Stacking of close-packed layers, with J₁, J₂, J₃ and J₄

An infinite stack of close-packed layers has each layer in position A, B or C, unlike the one below. Let σᵢ = +1 if the step to layer i is A→B, B→C or C→A, and −1 otherwise. The energy is the sum over i of w = −J₁σᵢ₋₁σᵢ − J₂σᵢ₋₂σᵢ − J₃σᵢ₋₃σᵢ − J₄σᵢ₋₄σᵢ. Bound the least energy per layer, E₀, over all sequences, for (J₁, J₂, J₃, J₄) = (1, −1, 1, −3), (1, −3, −3, 1) and (6, −3, 4, −3).

Call a layer h if its two neighbours have the same position, and c otherwise. Then σ changes sign exactly at the h layers, so the letters fix every term. A sequence is a walk v → v′ on 8 states, the last three symbols, and w(x) is the cost of appending x. For any function u, u(v′) − u(v) telescopes, so E₀ ≥ min [w + u(v′) − u(v)] over all steps. Any cycle's mean cost is an upper bound, and the best u reaches the minimum mean cycle.

For (1, −1, 1, −3), no step is cheaper than appending c to hhh, so E₀ ≥ −1 − 1 − 1 − 3 = −6. Howard's policy iteration chooses one step p from each state, at first the cheapest. It keeps the best cycle, reroutes the states that miss it, and solves u(v) = w − (cycle mean) + u(v′) along p. The next round takes the steps of least w + u(v′). The table gives each round's p, after rerouting, and its u.

v | w(c) | w(h) | p₁ | u₁ | p₂ | u₂
ccc | 2 | −2 | h | 0 | h | 0
cch | −4 | 4 | c | −1 | c | −1
chc | −2 | 2 | c | 0 | c | 0
chh | 0 | 0 | c | 7 | h | 4
hcc | −4 | 4 | c | −1 | c | −1
hch | 2 | −2 | c | 5 | c | 5
hhc | 4 | −4 | h | 4 | h | 4
hhh | −6 | 6 | c | 1 | c | 1

Gaps are relative to the full range of the energy per layer, from the minimum to the maximum mean cycle, 9.
Round 1: repeating (hccc) = 8H gives E₀ ≤ −3. The worst step, chh → hhh, gives E₀ ≥ 1 − 7 = −6, a gap of 33%.
Round 2: repeating (hccc) = 8H gives E₀ ≤ −3. Take u = u₂. Then no excess Δ = w + u(v′) − u(v) + 3 is negative:

v | u | Δ(c) | Δ(h)
ccc | 0 | 5 | 0
cch | −1 | 0 | 12
chc | 0 | 0 | 10
chh | 4 | 3 | 0
hcc | −1 | 0 | 7
hch | 5 | 0 | 0
hhc | 4 | 2 | 0
hhh | 1 | 0 | 9

Δ vanishes along cch → chc → hcc → ccc → cch, which repeats (ccch), the polytype 8H with layers ABCABACB, so E₀ = (J₃ + 2J₄ − J₁)/2 = −3. The only other such cycle, (chhh) = 8H, shares no state with it, so there is no residual entropy. Now vary J₄ alone. As E₀ is concave, certificates at the crossings and limits (not shown) prove the whole table.

a ground state | E₀ | range
(ccch) = 8H | J₄ | J₄ ≤ −3/2
(chh) = 9R | (J₄ − 3)/3 | −3/2 ≤ J₄ ≤ 0
(c) = 3C | −1 − J₄ | J₄ ≥ 0

For (1, −3, −3, 1), no step is cheaper than appending c to hch, so E₀ ≥ −1 − 3 − 3 − 1 = −8.

v | w(c) | w(h) | p₁ | u₁
ccc | 4 | −4 | h | 0
cch | −6 | 6 | c | 0
chc | 0 | 0 | c | 2
chh | −2 | 2 | c | 2
hcc | 6 | −6 | h | −2
hch | −8 | 8 | c | −2
hhc | −2 | 2 | c | 0
hhh | 0 | 0 | c | 4

Round 1: repeating (cch) = 6H gives E₀ ≤ −4. Take u = u₁. Then no excess Δ = w + u(v′) − u(v) + 4 is negative:

v | u | Δ(c) | Δ(h)
ccc | 0 | 8 | 0
cch | 0 | 0 | 12
chc | 2 | 0 | 0
chh | 2 | 0 | 8
hcc | −2 | 12 | 0
hch | −2 | 0 | 16
hhc | 0 | 0 | 4
hhh | 4 | 0 | 4

Δ vanishes along hch → chc → hch, which repeats (ch), the polytype 4H with layers ABCB, so E₀ = J₂ − J₄ = −4. Other cycles, such as (cch) = 6H, have no excess either. In all, 5 steps on 4 states lie on such cycles. The largest eigenvalue of their adjacency matrix is the root 1.3247 of x³ − x − 1, whose logarithm, 0.281, is the residual entropy per layer. Now vary J₄ alone.

a ground state | E₀ | range
(ccch) = 8H | J₄ − 2 | J₄ ≤ −7/2
(cch) = 6H | (J₄ − 13)/3 | −7/2 ≤ J₄ ≤ 1
(ch) = 4H | −3 − J₄ | J₄ ≥ 1

For (6, −3, 4, −3), no step is cheaper than appending c to hhh, so E₀ ≥ −6 − 3 − 4 − 3 = −16.

v | w(c) | w(h) | p₁ | u₁
ccc | −4 | 4 | c | 0
cch | −8 | 8 | c | −8
chc | −2 | 2 | c | −4
chh | −10 | 10 | c | −8
hcc | −10 | 10 | c | −6
hch | −2 | 2 | c | −2
hhc | 4 | −4 | h | −2
hhh | −16 | 16 | c | −14

Round 1: repeating (c) = 3C gives E₀ ≤ −4. Take u = u₁. Then no excess Δ = w + u(v′) − u(v) + 4 is negative:

v | u | Δ(c) | Δ(h)
ccc | 0 | 0 | 0
cch | −8 | 0 | 12
chc | −4 | 0 | 8
chh | −8 | 0 | 8
hcc | −6 | 0 | 12
hch | −2 | 0 | 0
hhc | −2 | 4 | 0
hhh | −14 | 0 | 20

Δ vanishes along ccc → ccc, which repeats (c), the polytype 3C with layers ABC, so E₀ = −J₁ − J₂ − J₃ − J₄ = −4. Other cycles, such as (chh) = 9R and (ccch) = 8H, have no excess either. In all, 8 steps on 7 states lie on such cycles. The largest eigenvalue of their adjacency matrix is the root 1.3803 of x⁴ − x³ − 1, whose logarithm, 0.322, is the residual entropy per layer. Now vary J₂ alone.

a ground state | E₀ | range
(ch) = 4H | 3 + J₂ | J₂ ≤ −9
(chh) = 9R | (J₂ − 9)/3 | −9 ≤ J₂ ≤ −3
(c) = 3C | −7 − J₂ | J₂ ≥ −3